The scattering parameter of the finite-range potential (1 − 3r)² in two dimensions, |m| = 1, bounded by its Born series

In the continuum in two dimensions, H = −∇² + g v(r) (ħ = 1, mass ½), with v(r) = (1 − 3r)² for r < 1 and v = 0 beyond. At zero energy and |m| = 1 the radial function R approaches r − a/r. How tightly do N Born terms confine a at g = 40 and g = −2.4, and what changes with |m| = 2?

Bounds are rounded outwards (lower ones down, upper ones up), as is the limit on the eigenvalues x, but coefficients in formulas go to the nearest. Percentages, except shares of μ, come from the printed numbers.

Expand R/r = Σ(−g)ⁿfₙ from the free solution f₀ = 1. Later orders are bounded and solve −fₙ₊₁″ − 3fₙ₊₁′/r = v fₙ with fₙ₊₁′(1) = −2fₙ₊₁(1). Then a = m₀g − m₁g² + m₂g³ − …, with mₙ = fₙ₊₁(1).

v f₀ = 1 − 6r + 9r²
f₁ = 3/8 − r²/8 + 2r³/5 − 3r⁴/8
m₀ = 11/40 = 0.275
v f₁ = 3/8 − 9r/4 + 13r²/4 + 23r³/20 − 39r⁴/10 + 117r⁵/20 − 27r⁶/8
f₂ = 2731/22400 − 3r²/64 + 3r³/20 − 13r⁴/96 − 23r⁵/700 + 13r⁶/160 − 13r⁷/140 + 27r⁸/640
m₁ = 587/6720 ≈ 0.08735119
v f₂ = 2731/22400 − 8193r/11200 + 23529r²/22400 + 69r³/160 − 1399r⁴/960 + 5963r⁵/2800 − 2633r⁶/2800 − 2453r⁷/2800 + 5961r⁸/4480 − 2439r⁹/2240 + 243r¹⁰/640
f₃ = 26959/689920 − 2731r²/179200 + 2731r³/56000 − 7843r⁴/179200 − 69r⁵/5600 + 1399r⁶/46080 − 5963r⁷/176400 + 2633r⁸/224000 + 223r⁹/25200 − 1987r¹⁰/179200 + 2439r¹¹/320320 − 81r¹²/35840
m₂ = 2929151/104832000 ≈ 0.02794138
m₃ ≈ 0.008942248, m₄ ≈ 0.002861954, m₅ ≈ 0.0009159676, m₆ ≈ 0.0002931552

These are moments of a positive measure μ on the eigenvalues x of the Birman–Schwinger kernel K = √v (−∇²)⁻¹ √v, and a = ∫ g dμ/(1 + gx). Here Tr K = 3/8 = 0.375, which exceeds each x, so 0 < x < 1/2.6. For g > −2.6, Jensen's inequality for dμ shows that (11g/40)/(1 + 587g/1848) is below a for repulsion and above it for attraction. For x dμ it gives a ≤ 11g/40 − (587g²/6720)/(1 + 0.319874g). For (1 − 2.6x)dμ, whose mean is (m₁ − 2.6m₂)/(m₀ − 2.6m₁) ≈ 0.307048, it gives a ≥ 0.237447g/(1 + 0.307048g) + 0.0375532g/(1 + 5g/13). With m₀m₂ − m₁² ≈ 0.000053650, m₀m₃ − m₁m₂ ≈ 0.000018405 and m₁m₃ − m₂² ≈ 3.9512×10⁻⁷, the two-point Gauss rule sharpens the first formula to (11g/40 + 0.00699041g²)/(1 + 0.343060g + 0.00736490g²). Decimals are shown rounded, while these formulas, the Born sums and the bounds use unrounded ones. The tables use such rules for N moments, fixing nodes at the ends of the range as needed (Radau, Lobatto), and gaps are relative to a as found by direct integration.

At g = 40 the series diverges, its radius being below m₀/m₁ ≈ 3.148:
N | Born sum | lower | upper | gap
1 | 11.00 | 0.671 | 11.0 | 1230%
2 | −128.8 | 0.802 | 2.47 | 199%
3 | 1659 | 0.806 | 0.869 | 7.5%
4 | −21230 | 0.8369 | 0.865 | 3.4%
5 | 271800 | 0.83704 | 0.83826 | 0.15%
6 | −3480000 | 0.837979 | 0.83824 | 0.031%
7 | 4.455×10⁷ | 0.8379806 | 0.8379914 | 0.0013%
Direct integration (uncertified) gives 0.8379901, so the upper bound has 96% of the slack at N = 4. The hard sphere's a ≤ 1 beats the upper bound up to N = 2.

At g = −2.4 the sector has no bound state, since 2.4 < 2.6:
N | Born sum | lower | upper | gap
1 | −0.6600 | −8.58 | −0.66 | 280%
2 | −1.163 | −7.21 | −2.777 | 157%
3 | −1.549 | −3.34 | −2.8258 | 18%
4 | −1.846 | −2.862 | −2.828846 | 1.2%
5 | −2.074 | −2.82905 | −2.82886241 | 0.0066%
Direct integration (uncertified) gives −2.82886268, so the four-term sum misses by 35% and the Gauss rule by 0.00059%.

With |m| = 2, R approaches r² − a/r², R/r² = Σ(−g)ⁿfₙ, f₀ = 1 and −fₙ₊₁″ − 5fₙ₊₁′/r = v fₙ with fₙ₊₁′(1) = −4fₙ₊₁(1):
v f₀ = 1 − 6r + 9r²
f₁ = 3/16 − r²/12 + 2r³/7 − 9r⁴/32
m₀ = 73/672 ≈ 0.1086310
v f₁ = 3/16 − 9r/8 + 77r²/48 + 11r³/14 − 615r⁴/224 + 477r⁵/112 − 81r⁶/32
f₂ = 20953/752640 − r²/64 + 3r³/56 − 77r⁴/1536 − 11r⁵/630 + 41r⁶/896 − 477r⁷/8624 + 27r⁸/1024
m₁ = 2663/177408 ≈ 0.01501060
m₂ ≈ 0.002117080, m₃ ≈ 0.0002993659
Now Tr K = 3/16 = 0.1875, so 0 < x < 1/5.3. For g > −5.3, 0.0940587g/(1 + 0.130356g) + 0.0145723g/(1 + 10g/53) ≤ a ≤ 73g/672 − (2663g²/177408)/(1 + 0.141039g). At g = 40 that is 0.673 ≤ a ≤ 0.730, around the integrated 0.70374, a gap of 8.1% instead of 7.5%. The Gauss rule (73g/672 + 0.00227207g²)/(1 + 0.159095g + 0.00249500g²) gives a ≥ 0.70277. Numerically, the largest x is 1/7.069 instead of 1/3.125, and its share of μ 97% instead of 99%.